Bounds on ground-state correlations in the spinless t–V model on a branched chain with three sites per cell at n = 1/2

Spinless fermions move on an infinite one-dimensional lattice with sites A, B and C in each cell. Each cell's bonds, with the far end's cell offset in brackets, are of two types:
  α: A–C, B–C
  β: C–C(1)
Coordination numbers are 1 for A and B, and 4 for C.

  H = Σ_bonds [−t T_ij + V q_i q_j],

with T_ij = c†_i c_j + h.c. and q_i = n_i − ½. Here t = 1 and V = 1. There are n = 1/2 fermions per site, or 3/2 per cell, and e is the ground-state energy per site. What can be proved about ⟨q(A0) q(C0)⟩ and ⟨T(A0,C0)⟩ and about other local means, in any ground state averaged over the translations and point symmetries of H? Sites are named by position, so B1 is site B of cell 1.

Bounds and proved ranges are rounded outwards (lower ends down, upper ends up). Percentages and ratios come from the printed numbers.

Averaging also over the particle–hole symmetry changes none of the means bounded here. The state's expectation values (moments) have the given density, and obey four more kinds of constraint. Minimizing and maximizing a mean over all symmetric moments that do so is a semidefinite program, whose dual certifies the range.

Positivity: ⟨O†O⟩ ≥ 0 for every O on one bond, and for all linear combinations of the following. Operators are taken from windows: those of radius 0 to 10, counted in bonds, around the sites A0 B0 C0 A1 B1 C1 A2 C2 hold 8, 11, 17, 23, …, 59 and 65 sites. The largest supplies c_i. That of radius 6 supplies n_i; c†_i c_j; c_i c_j; q_i c_j. Here a pair i, j is a bond. Adjoints are included. Positivity is also imposed for all O on the sites A0 B0 C0 A1 B1 C1. These involve 466 moments and give e ≥ −0.61676.

Energy: a ground state lies below every trial state. Uncorrelated sites, filled at random, have energy 0. A Hartree–Fock state in a doubled cell (densities that differ by up to 0.64 on equivalent sites) gives e ≤ −0.61198. A matrix-product state of bond dimension 16 gives e ≤ −0.61522. So the moments' energy is held below −0.61522.

Stationarity: ⟨[H, O]⟩ = 0 for every number-conserving O. A search among O of low degree gave nine independent equations with no new moments, raising the bound to −0.61664. An example follows.
O = q_k c†_i c_j − h.c., with i = C0, j = A0, k = B0, gives after merging equivalent terms
  −2⟨q(A0) q(B0)⟩ + 0.25⟨T(A0,C0)⟩ + 2⟨q(A0) q(C0)⟩ − ⟨q(C0) T(A0,B0)⟩ − 2⟨q(A0) T(B0,C1)⟩ + 2⟨q(A0) q(C1) T(B0,C0)⟩ = 0.
From the best trial state's unrounded means these terms are about −0.122, 0.158, −0.274, 0.161, 0.010 and 0.067, which cancel to three decimals. Without stationarity, the moments found at the lowest and highest ⟨q(A0) q(C0)⟩ make it −0.07 and 0.03.

Stability: the state is a ground state of H − μN for some chemical potential μ, so ⟨O†[H − μN, O]⟩ ≥ 0. This is imposed for linear combinations of one-site operators from the window of radius 6. Particle–hole symmetry allows μ = 0, so they may add or remove particles. For Hermitian O it is the sum rule ⟨[O, [H, O]]⟩ ≥ 0:
  O = q(A0) gives ⟨T(A0,C0)⟩ ≥ 0.

The table has the proved ranges as constraints are added, and then as some are weakened again.
constraints | ⟨q(A0) q(C0)⟩ | ⟨T(A0,C0)⟩ | seconds
single bonds and energy | −0.2500 to 0.0674 | 0.0478 to 1.0000 | <0.1
positivity and energy | −0.1513 to −0.1258 | 0.5984 to 0.6493 | 4
+ stationarity | −0.1466 to −0.1279 | 0.6160 to 0.6421 | 4
+ stability | −0.1466 to −0.1279 | 0.6160 to 0.6421 | 5
no energy ceiling | −0.1736 to −0.0976 | 0.3612 to 0.6547 | 4
no energy ceiling and no stability | −0.1815 to 0.2500 | −0.6220 to 0.6548 | 3
For ⟨q(A0) q(C0)⟩, stationarity narrows the range by 27%. With no ceiling it is 4.1 times as wide, and there stability cuts 82% of the range. For ⟨T(A0,C0)⟩, stationarity narrows the range by 49%. With no ceiling it is 11 times as wide, and there stability cuts 77% of the range.

With all constraints, the proved ranges are these, beside uncertified values.
mean | bonds apart | proved range | best trial state | mean field
⟨T(A0,C0)⟩ | 1 | 0.6160 to 0.6421 | 0.6305 | 0.6298
⟨T(C0,C1)⟩ | 1 | 0.250 to 0.275 | 0.263 | 0.263
⟨q(A0) q(C0)⟩ | 1 | −0.1466 to −0.1279 | −0.1372 | −0.1399
⟨q(C0) q(C1)⟩ | 1 | −0.063 to −0.037 | −0.047 | −0.034
⟨q(A0) q(B0)⟩ | 2 | 0.045 to 0.092 | 0.061 | 0.069
⟨q(C0) q(C2)⟩ | 2 | −0.005 to 0.034 | 0.016 | 0.016
⟨q(A0) q(C1)⟩ | 2 | 0.027 to 0.059 | 0.044 | 0.041

The ranges prove, for instance, ⟨T(A0,C0)⟩ > ⟨T(C0,C1)⟩, ⟨q(C0) q(C1)⟩ > ⟨q(A0) q(C0)⟩ and ⟨q(A0) q(B0)⟩ > ⟨q(C0) q(C2)⟩. They exclude the mean-field value of ⟨q(C0) q(C1)⟩. The energy itself is known to 0.23% of the 0.61522 gained over the uncorrelated sites: −0.61664 ≤ e ≤ −0.61522.